Sturmian bounds for H₉⁸⁺ as a piece of the square lattice

Nuclei 1–9, each of charge 1, are fixed in the xy plane at (0,1), (1,0), (1,1), (1,2), (2,2), (3,0), (3,1), (3,2) and (4,1), in units of 0.5. An electron in ℝ³, at distances r₁, …, r₉ from them, has H = −½Δ − 1/r₁ − … − 1/r₉ in atomic units. We enclose its ground energy E.

Bounds are rounded outwards (lower ones down, upper ones up), and the ratios Mv/v up for E's lower bound and down for its upper one. Gaps and percentages of −E come from the printed bounds.

The point group C₂v makes the sites within {1,9}, {2,6}, {3,7} and {4,8} equivalent. The table gives the distances Rᵢⱼ, the potential of the other charges Zⱼ, and ⟨H⟩ (rounded up) in each nucleus's own 1s orbital. Distances, overlaps and matrices are shown rounded, but used unrounded.
site | to 1,9 | to 2,6 | to 3,7 | to 4,8 | to 5 | Σ Zⱼ/Rᵢⱼ | 1s energy
1 | 2 | 0.707, 1.58 | 0.5, 1.5 | 0.707, 1.58 | 1.12 | 8.15 | −5.92
2 | 0.707, 1.58 | 1 | 0.5, 1.12 | 1, 1.41 | 1.12 | 8.54 | −6.23
3 | 0.5, 1.5 | 0.5, 1.12 | 1 | 0.5, 1.12 | 0.707 | 10.9 | −6.71
4 | 0.707, 1.58 | 1, 1.41 | 0.5, 1.12 | 1 | 0.5 | 9.65 | −6.44
5 | 1.12 (×2) | 1.12 (×2) | 0.707 (×2) | 0.5 (×2) | – | 10.4 | −6.71
Site 5 gives E ≤ −6.71, and merging all 9 units of charge gives E ≥ −40.5.

In the inner product of −½Δ + k²/2, k/rᵢ = Σₙ Pᵢₙ/n, where Pᵢₙ projects on the n² Sturmians of shell n about site i (hydrogen orbitals, all with exponent k). So H ≥ −k²/2 exactly when K = Σ ZᵢPᵢₙ/n is at most k (Birman–Schwinger). Past shell N, replacing 1/n by 1/(N+1) raises K and gives a lower bound on E, while replacing it by 0 gives an upper bound. As Σₙ Pᵢₙ = 1, either leaves a finite matrix.

For N = 1, K ≤ 4.5 + ½Σ ZᵢPᵢ₁, and that sum's nonzero eigenvalues are those of Mᵢⱼ = S(Rᵢⱼ)Zⱼ, with the overlap S(R) = (1+kR)e^(−kR). For a positive v, the top one lies between the least and greatest (Mv)ᵢ/vᵢ (Collatz–Wielandt). At k = 5.4, S(0.5) = 0.249, S(0.707) = 0.106, S(1) = 0.029, S(1.12) = 0.017, S(1.41) = 0.0042, S(1.5) = 0.0028, S(1.58) = 0.0019 and the rest are under 0.0005. Here are M, with its columns summed over equivalent sites, and a v:
M | 1,9 | 2,6 | 3,7 | 4,8 | 5 | v | Mv/v
1 | 1.000 | 0.108 | 0.251 | 0.108 | 0.017 | 2 | 1.672
2 | 0.108 | 1.029 | 0.265 | 0.033 | 0.017 | 2 | 1.610
3 | 0.251 | 0.265 | 1.029 | 0.265 | 0.106 | 3 | 1.745
4 | 0.108 | 0.033 | 0.265 | 1.029 | 0.249 | 3 | 1.637
5 | 0.034 | 0.034 | 0.212 | 0.497 | 1 | 3 | 1.754
So K ≤ 4.5 + 1.754/2 ≤ 5.4, and E ≥ −14.58.
For the upper bound, K ≥ Σ ZᵢPᵢ₁. At k = 3, S(0.5) = 0.558, S(0.707) = 0.374, S(1) = 0.199, S(1.12) = 0.152, S(1.41) = 0.075, S(1.5) = 0.061, S(1.58) = 0.050 and S(2) = 0.017. Here are M, with its columns summed over equivalent sites, and a v:
M | 1,9 | 2,6 | 3,7 | 4,8 | 5 | v | Mv/v
1 | 1.017 | 0.424 | 0.619 | 0.424 | 0.152 | 4 | 3.128
2 | 0.424 | 1.199 | 0.710 | 0.274 | 0.152 | 4 | 3.259
3 | 0.619 | 0.710 | 1.199 | 0.710 | 0.374 | 6 | 3.050
4 | 0.424 | 0.274 | 0.710 | 1.199 | 0.558 | 5 | 3.279
5 | 0.304 | 0.304 | 0.748 | 1.116 | 1 | 6 | 3.083
So K reaches 3.050 ≥ 3, and E ≤ −4.5.

More shells, with k tuned, give these bounds in interval arithmetic. Only functions invariant under C₂v are needed, as the ground state is positive.
N | functions | tail 9/(N+1) | lower | upper | gap/(−E) | time
1 | 5 | 9/2 | −14.4 | −4.7 | 96% | 70 ms
2 | 19 | 3 | −10.9 | −7.4 | 35% | 50 ms
3 | 47 | 9/4 | −10.3 | −9.1 | 12% | 40 ms
4 | 93 | 9/5 | −10.12 | −9.81 | 3.1% | 70 ms
6 | 258 | 9/7 | −10.074 | −10.021 | 0.53% | 0.1 s
8 | 550 | 1 | −10.067 | −10.050 | 0.17% | 0.4 s
12 | 1659 | 9/13 | −10.0630 | −10.0586 | 0.044% | 4.8 s
From N = 8 to 12 the gap falls like N^−3.3. The upper bound passes site 5's −6.71 by N = 2. An uncertified Ritz calculation in 423 Gaussians gives −10.0608.

A cut only misprices the weight beyond it. Here, uncertified, are the N = 12 trial state's weights ⟨Pᵢₙ⟩ in percent, the Gaussians' ⟨1/rᵢ⟩ = −∂E/∂Zᵢ, and the same derivative of the N = 2 lower bound.
site | n=1 | 2 | 3 | 4 | 5 | n>5 | ⟨1/rᵢ⟩ | at N=2
1 | 7.3 | 23.5 | 31.5 | 21.5 | 9.7 | 6.5 | 1.07 | 1.44
2 | 10.9 | 30.3 | 34.5 | 17.1 | 4.2 | 3.0 | 1.22 | 1.46
3 | 31.2 | 36.3 | 22.0 | 7.4 | 1.7 | 1.4 | 1.68 | 1.97
4 | 21.7 | 39.1 | 26.1 | 8.9 | 2.4 | 1.8 | 1.50 | 1.79
5 | 34.5 | 42.7 | 18.4 | 2.9 | 0.8 | 0.7 | 1.79 | 1.99
So ⟨−½Δ⟩ ≈ −10.06 + 2×1.07 + 2×1.22 + 2×1.68 + 2×1.50 + 1.79 ≈ 2.7. Cutting only some sites from 8 shells to 2 drops the lower bound from −10.07 to −10.33 for {1,9} (2.6% of −E), −10.23 for {2,6} (1.6%), −10.16 for {4,8} (0.89%), −10.14 for {3,7} (0.70%) and −10.09 for {5} (0.20%).

Changing the charge of {3,7}, at N = 8:
charge | E
0.25 | [−7.670, −7.657]
0.5 | [−8.442, −8.429]
0.75 | [−9.241, −9.226]
1 | [−10.067, −10.050]
1.25 | [−10.920, −10.899]
1.5 | [−11.803, −11.776]
E is concave in it, with slope −2⟨1/r₃⟩. So the chords from 1 to 0.75 and 1.25 prove 1.6 ≤ ⟨1/r₃⟩ ≤ 1.74.